A correlation in the three-state Potts ferromagnet on the edge-decorated honeycomb lattice

The infinite edge-decorated honeycomb lattice has sites A to E in each cell (x,y). The bonds are A–B, A–C, A–E(0,−1), B–D(−1,0), C–D, D–E and their translates, where a bare letter means cell 0. Each site has one of the colours a, b, c, and δᵢⱼ is 1 for equal colours and 0 otherwise. The Boltzmann weight has a factor (5/2)^δᵢⱼ for each bond. Bound ⟨δᵢⱼ⟩ on sites A and E(0,−1), averaged over the lattice's symmetries, in any periodic Gibbs state.

Bounds are rounded outwards (lower ones down, upper ones up), and the gaps between them come from the printed numbers.

Averaging over lattice symmetries and permuting the colours keeps a state Gibbs. In a Gibbs state any finite set of free sites has Boltzmann probabilities given its boundary (the Dobrushin–Lanford–Ruelle equations), but the boundary's distribution is unknown. So any quantity's average lies between its least and greatest conditional mean, and terms that average to zero by symmetry may be added to it first. The tables give these conditional means, with one boundary state for each distinct row of means, and in each ⟨X⟩ is the wanted average.

Let site 0 = B be free, with the boundary 1 = A, 2 = D(−1,0). Take X = (δ₀₁ + δ₀₂)/2.
boundary | odds a:b:c | X
aa | 25:4:4 | 25/33
ab | 5:5:2 | 5/12
X is least at ab, so ⟨X⟩ ≥ 5/12. X is greatest at aa, so ⟨X⟩ ≤ 25/33.

Let sites 0 = A and 1 = B be free, with the boundary 2 = C, 3 = E(0,−1), 4 = D(−1,0). Take X = δ₀₁ and Y = (δ₀₂ + δ₀₃ + δ₁₄)/3. By symmetry ⟨X⟩ = ⟨Y⟩.
boundary | X | Y | X − (1/10)(X − Y) | X + (3/5)(X − Y)
aaa | 235/339 | 0.772 | 0.701 | 0.646
aab | 65/138 | 265/414 | 0.488 | 0.370
aba | 65/111 | 160/333 | 0.575 | 24/37
abc | 25/51 | 65/153 | 74/153 | 0.529
X − (1/10)(X − Y) is least at abc, so ⟨X⟩ ≥ 74/153. X + (3/5)(X − Y) is greatest at aba, so ⟨X⟩ ≤ 24/37.

Let sites 0 = A, 1 = B and 2 = C be free, with the boundary 3 = E(0,−1), 4 = D(−1,0), 5 = D. Take X = (δ₀₁ + δ₀₂)/2 and Y = δ₀₃. By symmetry ⟨X⟩ = ⟨Y⟩.
boundary | X | Y | X + (4/5)(X − Y) | X + (X − Y)
aaa | 565/861 | 605/861 | 0.619 | 25/41
aab | 415/744 | 55/93 | 0.531 | 0.524
abb | 37/69 | 32/69 | 0.594 | 0.609
abc | 85/168 | 10/21 | 89/168 | 0.536
X + (4/5)(X − Y) is least at abc, so ⟨X⟩ ≥ 89/168. X + (X − Y) is greatest at aaa, so ⟨X⟩ ≤ 25/41.

Using every such identity gives a linear program for the boundary states' probabilities. Each row below adds one set of free sites, which replaces any that it contains. Gaps are relative to |⟨δᵢⱼ⟩ − 1/3|, the distance from random states, which is 0.224 at the last row's midpoint.
region added | unknowns | ⟨δᵢⱼ⟩ ≥ | ⟨δᵢⱼ⟩ ≤ | gap | time
each single site | 5 | 0.416 | 0.758 | 153% | <0.01 s
A, B | 4 | 0.484 | 0.648 | 73% | <0.01 s
A, B, C | 4 | 0.530 | 0.610 | 36% | <0.01 s
D(−1,0), A, B | 12 | 0.530 | 0.610 | 36% | 0.01 s
E(0,−1), A, B, C | 11 | 0.530 | 0.610 | 36% | 0.01 s
C(−1,0), D(−1,0), A, B, C | 13 | 0.546 | 0.574 | 13% | 0.03 s
C(−1,0), D(−1,0), E(−1,0), A, B, C | 14 | 0.550 | 0.563 | 5.8% | 0.1 s
E(0,−1), C(−1,0), D(−1,0), E(−1,0), A, B, C | 8 | 0.551 | 0.563 | 5.4% | 0.04 s
E(1,−2), C(0,−1), D(0,−1), E(0,−1), A(1,−1), B(1,−1), A, B | 33 | 0.552 | 0.563 | 4.9% | 2 s

In row 7, the range is [0.542, 0.581] from one region and its own symmetries alone, the same with identities between single sites and [0.550, 0.563] with those between pairs. The largest shifts, in total variation, that each neighbour alone can cause in a site's distribution sum to as much as 3×5/13 ≈ 1.15, so Dobrushin's criterion does not apply. With the weight (5/2)^(δᵢⱼ) changed to w^(δᵢⱼ), row 7 gives [0.399, 0.401] at w = 4/3, [0.454, 0.455] at w = 5/3, [0.642, 0.718] at w = 4 and [0.696, 0.861] at w = 6.